Free energy of the repulsive lattice gas on the medial trellis lattice

The infinite medial trellis lattice has sites A to E in each cell (x,y). The bonds are A–B, A–B(1,0), A–D(1,−1), A–E(0,−1), B–C, B–C(−1,0), C–D, C–E, D–E, D–E(−1,0) and their translates, where a bare letter means cell 0. Each site holds n = 0 or 1 particles. The Boltzmann weight has a factor (1/8)^(nᵢnⱼ) for each bond and 10^nᵢ for each site. Z sums these weights on a box of N sites with free boundaries. Bound p = lim (ln Z)/N, which is −βf per site.

Bounds are rounded outwards (lower ones down, upper ones up). Gaps and percentages come from the printed numbers.

Give the states 0, 1 independent probabilities (1/6, 5/6) on A and C; (80/81, 1/81) on B; (6/7, 1/7) on D and E. By Gibbs–Bogoliubov, p is at least any state's entropy plus its mean log weight, here 0.3576 + 0.1116 ln(1/8) + 0.3929 ln 10, so p ≥ 1.0302.

Order the sites by y, then x, then letter, and write the weight as a product of one factor W per site, which depends on that site and on a few earlier ones, its shield. Summing over the last site turns its W into a number R(shield), and so on backwards, so each site multiplies Z by between min R and max R. Moving a positive factor from some sites in one W to their translates in another leaves p unchanged, and can make R more even. Each site is numbered 0, and its shield 1, 2, … is the first k of its list, but always includes those before the semicolon, with which it interacts.
A: D(1,−1), E(0,−1); A(−1,0), C(−1,0), D(2,−1), E(1,−1), E(−1,0), D(3,−1), E(2,−1)
B: A, C(−1,0), A(−1,0); E(−1,0), D(2,−1), E(1,−1), D(3,−1), E(2,−1), D(−1,0)
C: B; E(−1,0), A, D(2,−1), E(1,−1), D(3,−1), E(2,−1), D(−1,0), E(−2,0)
D: C, E(−1,0); D(−1,0), E(−2,0), A, D(2,−1), E(1,−1), D(−2,0), E(−3,0)
E: D, C; A, E(−1,0), D(2,−1), E(1,−1), D(3,−1), E(2,−1), D(−1,0)

With nothing moved, only the sites that interact with site 0 matter.
A: W = (1/8)^(n₀n₁ + n₀n₂) · 10^n₀, so R(00) = 1 + 10 = 11, R(01) = R(10) = 1 + 5/4 = 9/4, R(11) = 1 + 5/32 = 37/32.
B: W = (1/8)^(n₀n₁ + n₀n₂ + n₀n₃) · 10^n₀, so R(000) = 1 + 10 = 11, R(001) = R(010) = R(100) = 1 + 5/4 = 9/4, R(011) = R(101) = R(110) = 1 + 5/32 = 37/32, R(111) = 1 + 5/256 = 261/256.
C: W = (1/8)^(n₀n₁) · 10^n₀, so R(0) = 1 + 10 = 11, R(1) = 1 + 5/4 = 9/4.
D: W = (1/8)^(n₀n₁ + n₀n₂) · 10^n₀, so R(00) = 1 + 10 = 11, R(01) = R(10) = 1 + 5/4 = 9/4, R(11) = 1 + 5/32 = 37/32.
E: W = (1/8)^(n₀n₁ + n₀n₂) · 10^n₀, so R(00) = 1 + 10 = 11, R(01) = R(10) = 1 + 5/4 = 9/4, R(11) = 1 + 5/32 = 37/32.
Hence 37/32 × 261/256 × 9/4 × 37/32 × 37/32 ≤ e^(5p) ≤ 11 × 11 × 11 × 11 × 11, and 0.253 ≤ p ≤ 2.398.

At k = 1, move factors from 1 of A to 0 of D; 2 of A to 0 of E; 1 of B to 0 of A; 3 of B to 0 of A; 1 of C to 0 of B; 2 of E to 0 of C; 1 of E to 0 of D; 1,2 of A to 0,2 of D and 1,2 of E to 0,1 of D.
A: W = (1/8)^(n₀n₁ + n₀n₂) · 10^n₀ · 4^(n₁ + n₂) · (3/4)^(2n₀) · (2/5)^(n₁n₂), so R(00) = 1 + 45/8 = 53/8, R(01) = R(10) = 4 + 45/16 = 109/16, R(11) = 32/5 + 9/16 = 557/80.
B: W = (1/8)^(n₀n₁ + n₀n₂ + n₀n₃) · 10^n₀ · (4/3)^(n₁ + n₃) · (3/10)^n₀, so R(000) = 1 + 3 = 4, R(001) = R(100) = 4/3 + 1/2 = 11/6, R(010) = 1 + 3/8 = 11/8, R(011) = R(110) = 4/3 + 1/16 = 67/48, R(101) = 16/9 + 1/12 = 67/36, R(111) = 16/9 + 1/96 = 515/288.
C: W = (1/8)^(n₀n₁) · 10^n₀ · (10/3)^n₁ · (3/8)^n₀, so R(0) = 1 + 15/4 = 19/4, R(1) = 10/3 + 25/16 = 235/48.
D: W = (1/8)^(n₀n₁ + n₀n₂) · 10^n₀ · (1/4)^n₀ · (3/8)^n₀ · (5/2)^(n₀n₂) · (11/5)^(n₀n₁), so R(00) = 1 + 0.938 = 1.938, R(01) = 1 + 0.293 = 1.293, R(10) = 1 + 0.258 = 1.258, R(11) = 1 + 0.081 = 1.081.
E: W = (1/8)^(n₀n₁ + n₀n₂) · 10^n₀ · (1/4)^n₀ · (8/3)^(n₁ + n₂) · (5/11)^(n₁n₂), so R(00) = R(01) = R(10) = 1 + 5/2 = 7/2, R(11) = 320/99 + 25/198 = 665/198.
Hence, rounding outwards, 53/8 × 11/8 × 19/4 × 1.080 × 665/198 ≤ e^(5p) ≤ 557/80 × 4 × 235/48 × 1.938 × 7/2, and 1.011 ≤ p ≤ 1.366.

Next, arbitrary moved factors are optimized for each side separately, the lower one by a local search. The upper bound is then the Markov entropy decomposition, which replaces the entropy per site by that of a site given its shield. Gaps are relative to Δ = p − 0.8047, the gain over uniformly random states, which is 0.327 at the midpoint of the best bounds.
k | shield states | p ≥ | p ≤ | gap/Δ | time
1 | 22 | 1.077 | 1.224 | 45% | 0.2 s
2 | 24 | 1.085 | 1.215 | 40% | 0.2 s
3 | 40 | 1.106 | 1.183 | 24% | 0.2 s
4 | 80 | 1.112 | 1.156 | 13% | 0.3 s
5 | 160 | 1.115 | 1.153 | 12% | 0.4 s
6 | 320 | 1.122 | 1.142 | 6.1% | 0.6 s
7 | 640 | 1.125 | 1.139 | 4.3% | 2 s
8 | 1,280 | 1.126 | 1.138 | 3.7% | 5 s
9 | 2,560 | 1.1277 | 1.1352 | 2.3% | 15 s

The Bethe approximation, 1.1581, lies 7.0% of Δ above the best upper bound. At k = 6, the upper bound is 2.398 with nothing moved, 1.342 with one-site factors, 1.156 with pairs and 1.142 with triples, as with all factors.

The local distribution that attains the k = 9 upper bound has, uncertified, ⟨nᵢnⱼ⟩ = 0.061 and ⟨nᵢ⟩ = 0.388, against 0.056 and 0.393 in the product state. With the weight 10^(nᵢ) changed to w^(nᵢ), w = 8 gives p ≤ 1.0502 and w = 25/2 gives p ≤ 1.2233. As p is convex in ln w, with slope ⟨nᵢ⟩, chords to p ≥ 1.1277 prove 0.347 ≤ ⟨nᵢ⟩ ≤ 0.429, averaged over sites.